Ground state of 9 logarithmic charges on the interval (0, 1) beside 2 fixed charges

9 classical unit charges move on the interval (0, 1), with the pair energy −ln|x − x′|. Each also has the energy U(x) = −2 ln|x| − 5 ln|x − 1|, from a charge 2 fixed at 0 and a charge 5 fixed at 1. Find the lowest energy E₀, and how close small clusters come to it from below.

Bounds are rounded outwards (lower ones down, upper ones up). Gaps come from the printed bounds.

With the order fixed, every term is convex, so the energy lies above its tangent plane and a stationary point is that sector's minimum. Following Stieltjes, let y = Π(x − x_i). The force on x_i from the other mobile charges is y″/(2y′), and must equal U′ = −2/x − 5/(x − 1). So (x² − x)y″ + (14x − 4)y′ vanishes at all 9 zeros of y, and is a multiple of y. The leading power fixes the factor as 198.

The operator acts as x ↦ 14x − 4, x² ↦ 30x² − 10x, x³ ↦ 48x³ − 18x², x⁴ ↦ 68x⁴ − 28x³, x⁵ ↦ 90x⁵ − 40x⁴, x⁶ ↦ 114x⁶ − 54x⁵, x⁷ ↦ 140x⁷ − 70x⁶, x⁸ ↦ 168x⁸ − 88x⁷, x⁹ ↦ 198x⁹ − 108x⁸. Matching powers from the top, each coefficient is the one before times −18/5, −44/29, −5/6, −1/2, −4/13, −14/75, −3/28, −5/92, −2/99, so y is proportional to the shifted Jacobi polynomial 650325x⁹ − 2341170x⁸ + 3552120x⁷ − 2960100x⁶ + 1480050x⁵ − 455400x⁴ + 85008x³ − 9108x² + 495x − 10, with zeros at 0.046, 0.105, 0.182, 0.274, 0.377, 0.487, 0.599, 0.711, 0.819.

The energy needs only symmetric functions. The discriminant Π(x_i − x_j)² is 2²²·3⁵·5⁻²¹·13⁻⁹·17⁷·23⁻⁹·29⁻¹⁵, while |y(0)| = 2·3⁻¹·5⁻¹·13⁻¹·23⁻¹·29⁻¹ and |y(1)| = 2·3⁻¹·5⁻¹·17·23⁻¹·29⁻¹. So
E₀ = −18 ln 2 + 4.5 ln 3 + 17.5 ln 5 + 6.5 ln 13 − 8.5 ln 17 + 11.5 ln 23 + 14.5 ln 29,
which lies between 98.106099 and 98.106100.

Cluster bounds, for comparison. Averaging over all subsets of m charges, E is 72/(m(m − 1)) times the mean energy of a subset in the weaker field tU, with t = (m − 1)/8. The same equation gives a subset's minimum, here for some of the m. The last column is the gap per pair, relative to the unit coupling.
m | t | polynomial | best positions | minimum | factor | lower bound | gap
2 | 1/8 | 55x² − 44x + 4 | 0.105, 0.695 | 1.99352 | 36 | 71.766 | 73%
3 | 1/4 | 715x³ − 858x² + 264x − 16 | 0.08, 0.376, 0.744 | 6.92330 | 12 | 83.079 | 42%
4 | 3/8 | 83435x⁴ − 133496x³ + 68376x² − 12320x + 560 | 0.068, 0.253, 0.509, 0.77 | 14.74322 | 6 | 88.459 | 27%
6 | 5/8 | … | 0.055, 0.157, 0.297, 0.461, 0.633, 0.798 | 39.18460 | 12/5 | 94.043 | 11%
8 | 7/8 | … | 0.048, 0.117, 0.208, 0.317, 0.438, 0.565, 0.692, 0.814 | 75.48294 | 9/7 | 97.049 | 2.9%